²⁶Al in the d5/2–s1/2–d3/2 shell model with a quadrupole force, spin 0

²⁶Al is modelled as five protons and five neutrons outside an inert ¹⁶O core, in the finite basis of the orbits 0d5/2, 1s1/2 and 0d3/2 at ε = 0, 0.9 and 5.1 MeV. They interact only through the force −0.2 MeV·(r₁r₂/b²)² P₂(cos θ₁₂) between distinct nucleons, for oscillator orbitals of length b. Bound E, the lowest of the 2,533 levels with spin I = 0.

Bounds are rounded outwards (lower ones down, upper ones up). Gaps come from the printed numbers, and each set of other percentages is rounded to sum to 100%, counting any unlisted rest.

Diagonal elements of the interaction V, in MeV:
d5/2–d5/2, J = 0…5: −0.56, −0.37, −0.06, 0.23, 0.28, −0.20
d5/2–s1/2, J = 2, 3: 0.08, −0.40 (T = 0) and −0.08, 0.40 (T = 1)
d5/2–d3/2, J = 1…4: −0.43, 0.15, 0.22, −0.20 (T = 0) and −0.35, −0.04, 0.40, −0.08 (T = 1)
s1/2–s1/2, J = 0, 1: 0, 0
s1/2–d3/2, J = 1, 2: −0.40, −0.08 (T = 0) and 0.40, 0.08 (T = 1)
d3/2–d3/2, J = 0…3: −0.49, −0.10, 0.29, −0.10
Between J = 0 pairs in d5/2, s1/2, d3/2, V ≈ [−0.56, −0.69, −0.17; −0.69, 0, −0.57; −0.17, −0.57, −0.49].

Average over all determinants of protons (d5/2)⁵, neutrons (d5/2)⁵. Pair counts times means of the unrounded V, isospin 0 then 1, are (175/12)·(−0.080) + (365/12)·0.112 for d5/2–d5/2. With Σε = 0, this centroid, taken without regard to spin, is 2.24.

H is the sum over 45 pairs of V + (ε₁ + ε₂)/9, whose lowest eigenvalues, with their (J, T), are at least −1.087 (0, 1), −1.011 (1, 0), −0.800 (3, 0) and −0.664 (2, 1). So E ≥ 45·(−1.087) ≥ −48.92. By Yang's bound one pair state holds at most 10·16/(2·24) = 10/3 pairs, so filling the multiplets gives E ≥ 10·(−1.087) + 10·(−1.011) + (70/3)·(−0.800) + (5/3)·(−0.664) ≥ −40.76.

Minimizing ⟨H⟩ over two-body density matrices that obey necessary conditions gives a lower bound. Coupled to good angular momentum, the matrix has 63 entries, with ⟨I²⟩ = 0. D, Q and G require ⟨O†O⟩ ≥ 0 for O = aa, a†a† and a†a, and T1 and T2 require ⟨O†O + OO†⟩ ≥ 0 for a†a†a† and a†a†a, in blocks labelled by the rank and isospin of O. Where a row's optimum clearly violates a block not yet imposed, one is named.
conditions | blocks, largest size | E ≥ | gap | violated eigenvalue | time
D | 10, 5 | −37.93 | 1230% | G(0, 1): −4.9 | 40 ms
DQ | 20, 5 | −30.98 | 1000% | G(0, 1): −4.0 | 70 ms
DG | 22, 8 | −4.93 | 137% | Q(3, 0): −0.10 | 0.1 s
DQG | 32, 8 | −4.68 | 129% | T1(1/2, 1/2): −0.21 | 0.2 s
+T1 | 45, 22 | −2.91 | 71% | T2(5/2, 1/2): −0.070 | 0.4 s
+T2 | 60, 66 | −2.51 | 57% | – | 2 s
From above, diagonalization (69,784 states, 18 s) gives −0.78. So −2.51 ≤ E ≤ −0.78 MeV, with the lower bound from the +T2 row, whose own certificate isn't printed. Gaps to that upper bound are shares of 3.02 MeV, the trial state's gain below the centroid.

In the trial state, the DQG certificate's squares make up its gap of 3.90 MeV (G 83%, D 12%, Q 5%). Of its 12 G blocks, these matter most. Listed, from unrounded values, are the lowest eigenvalue at the DQ optimum, the MeV lost if the block is dropped, its squares' value in the trial state, and the main transitions in its leading square (where that is well determined).
block | eigenvalue | loss | value | transitions
(0, 1) | −4.00 | 2.0 | 0.63 | 45% d5/2→d5/2, 44% d3/2→d3/2, 11% s1/2→s1/2
(1, 1) | −1.33 | 1.9 | 0.58 | 69% d3/2→d5/2, 12% s1/2→s1/2, 9% d5/2→d5/2
(1, 0) | −1.16 | 1.1 | 0.07 | –
(3, 0) | −1.69 | 0.91 | 0.24 | 27% s1/2→d5/2, 23% d5/2→d5/2, 22% d5/2→s1/2
(2, 0) | −2.67 | 0.57 | 0.21 | 69% d3/2→d5/2, 10% d3/2→s1/2, 10% d5/2→d5/2
(3, 1) | −0.54 | 0.53 | 0.82 | 34% s1/2→d5/2, 25% d5/2→s1/2, 20% d3/2→d5/2
(2, 1) | −2.67 | 0.38 | 0.60 | 53% d3/2→s1/2, 27% s1/2→d5/2, 8% d5/2→d5/2
(4, 0) | −0.16 | 0.049 | 0.08 | 92% d3/2→d5/2, 8% d5/2→d5/2

The orbits' occupations (uncertified), and the number of pairs in the fullest J = 0 isotriplet:
optimum | d5/2 | s1/2 | d3/2 | pairs
DQ | 6.00 | 2.00 | 2.00 | <0.001
DQG | 6.99 | 2.12 | 0.89 | 3.00
+T1 | 7.91 | 1.82 | 0.27 | 3.05
+T2 | 8.13 | 1.59 | 0.28 | 2.52
diagonalization | 8.37 | 1.44 | 0.18 | 2.64

With ⟨H⟩ ≤ −0.78 added, the last rung proves that the lowest state has, on average, 6.18 to 9.57 nucleons in d5/2, 0.33 to 3.29 in s1/2 and 0.00 to 1.37 in d3/2. So d5/2 holds at least 0.43 fewer than the 10 of simple filling.